Local energies for the quantum dimer model on a graph of twelve sites and 16 bonds

The bonds ⟨ij⟩ are 1–2, 1–3, 2–4, 3–4, 3–5, 4–6, 4–7, 5–7, 5–8, 6–9, 7–9, 7–10, 8–10, 9–11, 10–11, 11–12. The states are the coverings of all sites by disjoint bonds. Each way of re-pairing two dimers has amplitude −t, and adds v to the energy of the covering that allows it. Enclose the lowest eigenvalue E₀ for
  (a) t = 1; v = 5
  (b) t = 3; v = −2
  (c) t = 1; v = 3

Bounds are rounded outwards (lower ones down, upper ones up). Percentages come from the rounded numbers as printed.

(a) No off-diagonal element is positive, so by Perron–Frobenius some ground state is nonnegative and has every symmetry. The amplitudes are ψ₁ on [1–2 3–4 5–7 6–9 8–10 11–12], ψ₂ on [1–2 3–4 5–8 6–9 7–10 11–12], ψ₃ on [1–2 3–5 4–6 7–9 8–10 11–12], ψ₄ on [1–2 3–5 4–7 6–9 8–10 11–12], ψ₅ on [1–3 2–4 5–7 6–9 8–10 11–12], ψ₆ on [1–3 2–4 5–8 6–9 7–10 11–12]. On the amplitudes, H acts as
  (Hψ)₁ = 15ψ₁ − ψ₂ − ψ₄ − ψ₅
  (Hψ)₂ = −ψ₁ + 10ψ₂ − ψ₆
  (Hψ)₃ = 5ψ₃ − ψ₄
  (Hψ)₄ = −ψ₁ − ψ₃ + 10ψ₄
  (Hψ)₅ = −ψ₁ + 10ψ₅ − ψ₆
  (Hψ)₆ = −ψ₂ − ψ₅ + 10ψ₆
The row sums are 12, 8, 4, 8, 8, 8, so E₀ ≥ 4 (Gershgorin).

For any positive ψ, the lowest level is a weighted average of the entry-by-entry ratios Hψ/ψ, as the overlap of ψ with that nonnegative ground state shows. So the least ratio is a lower bound (Barta), while ⟨H⟩ is an upper bound. ψ = (1, 1, 4, 1, 1, 1) gives Hψ = (12, 8, 19, 5, 8, 8), with ratios 12, 8, 4.75, 5, 8, 8. The least gives E₀ ≥ 19/4 = 4.75, and ⟨H⟩ = (12 + 8 + 76 + 5 + 8 + 8)/(1 + 1 + 16 + 1 + 1 + 1) = 39/7 ≤ 5.5715.

ψ = (1, 1, 19, 4, 1, 1) gives Hψ = (9, 8, 91, 20, 8, 8), with ratios of about 9, 8, 4.79, 5, 8, 8. The least gives E₀ ≥ 91/19 ≥ 4.7894, and ⟨H⟩ = (9 + 8 + 1729 + 80 + 8 + 8)/(1 + 1 + 361 + 16 + 1 + 1) = 614/127 ≤ 4.8347.

ψ = (2, 1, 81, 16, 1, 1) gives Hψ = (12, 7, 389, 77, 7, 8), with ratios of about 6, 7, 4.80, 4.81, 7, 8. The least gives E₀ ≥ 389/81 ≥ 4.8024, and ⟨H⟩ = (24 + 7 + 31509 + 1232 + 7 + 8)/(4 + 1 + 6561 + 256 + 1 + 1) ≤ 4.8047.

Hence 4.8024 ≤ E₀ ≤ 4.8047, a gap of 1.2% of the trial energy's depth below the best unsymmetrized configuration (at 5). Numerically (uncertified) E₀ ≈ 4.80369, so the lower bound has 56% of the slack.

(b) Now
  (Hψ)₁ = −6ψ₁ − 3ψ₂ − 3ψ₄ − 3ψ₅
  (Hψ)₂ = −3ψ₁ − 4ψ₂ − 3ψ₆
  (Hψ)₃ = −2ψ₃ − 3ψ₄
  (Hψ)₄ = −3ψ₁ − 3ψ₃ − 4ψ₄
  (Hψ)₅ = −3ψ₁ − 4ψ₅ − 3ψ₆
  (Hψ)₆ = −3ψ₂ − 3ψ₅ − 4ψ₆
The row sums are −15, −10, −5, −10, −10, −10, so E₀ ≥ −15.

ψ = (6, 4, 1, 3, 4, 4) gives Hψ = (−69, −46, −11, −33, −46, −40), with ratios −11.5, −11.5, −11, −11, −11.5, −10. The least gives E₀ ≥ −23/2 = −11.5, and ⟨H⟩ = (−414 − 184 − 11 − 99 − 184 − 160)/(36 + 16 + 1 + 9 + 16 + 16) = −526/47 ≤ −11.1914.

ψ = (19, 12, 3, 9, 12, 10) gives Hψ = (−213, −135, −33, −102, −135, −112), with ratios of about −11.21, −11.25, −11, −11.33, −11.25, −11.2. The least gives E₀ ≥ −34/3 ≥ −11.3334, and ⟨H⟩ = (−4047 − 1620 − 99 − 918 − 1620 − 1120)/(361 + 144 + 9 + 81 + 144 + 100) = −9424/839 ≤ −11.2324.

ψ = (76, 48, 12, 37, 48, 40) gives Hψ = (−855, −540, −135, −412, −540, −448), with ratios of about −11.25, −11.25, −11.25, −11.14, −11.25, −11.2. The least gives E₀ ≥ −45/4 = −11.25, and ⟨H⟩ = (−64980 − 25920 − 1620 − 15244 − 25920 − 17920)/(5776 + 2304 + 144 + 1369 + 2304 + 1600) ≤ −11.2324.

Hence −11.25 ≤ E₀ ≤ −11.2324, a gap of 0.34% of the trial energy's depth below the best unsymmetrized configuration (at −6). Numerically E₀ ≈ −11.2326, so the lower bound has 99% of the slack.

(c) Now
  (Hψ)₁ = 9ψ₁ − ψ₂ − ψ₄ − ψ₅
  (Hψ)₂ = −ψ₁ + 6ψ₂ − ψ₆
  (Hψ)₃ = 3ψ₃ − ψ₄
  (Hψ)₄ = −ψ₁ − ψ₃ + 6ψ₄
  (Hψ)₅ = −ψ₁ + 6ψ₅ − ψ₆
  (Hψ)₆ = −ψ₂ − ψ₅ + 6ψ₆
The row sums are 6, 4, 2, 4, 4, 4, so E₀ ≥ 2.

ψ = (1, 1, 5, 2, 1, 1) gives Hψ = (5, 4, 13, 6, 4, 4), with ratios 5, 4, 2.6, 3, 4, 4. The least gives E₀ ≥ 13/5 = 2.6, and ⟨H⟩ = (5 + 4 + 65 + 12 + 4 + 4)/(1 + 1 + 25 + 4 + 1 + 1) = 94/33 ≤ 2.8485.

ψ = (1, 1, 9, 3, 1, 1) gives Hψ = (4, 4, 24, 8, 4, 4), with ratios of about 4, 4, 2.67, 2.67, 4, 4. The least gives E₀ ≥ 8/3 ≥ 2.6666, and ⟨H⟩ = (4 + 4 + 216 + 24 + 4 + 4)/(1 + 1 + 81 + 9 + 1 + 1) = 128/47 ≤ 2.7235.

ψ = (5, 3, 78, 25, 3, 2) gives Hψ = (14, 11, 209, 67, 11, 6), with ratios of about 2.8, 3.67, 2.68, 2.68, 3.67, 3. The least gives E₀ ≥ 209/78 ≥ 2.6794, and ⟨H⟩ = (70 + 33 + 16302 + 1675 + 33 + 12)/(25 + 9 + 6084 + 625 + 9 + 4) ≤ 2.6829.

Hence 2.6794 ≤ E₀ ≤ 2.6829, a gap of 1.1% of the trial energy's depth below the best unsymmetrized configuration (at 3). Numerically E₀ ≈ 2.68147, so the lower bound has 59% of the slack.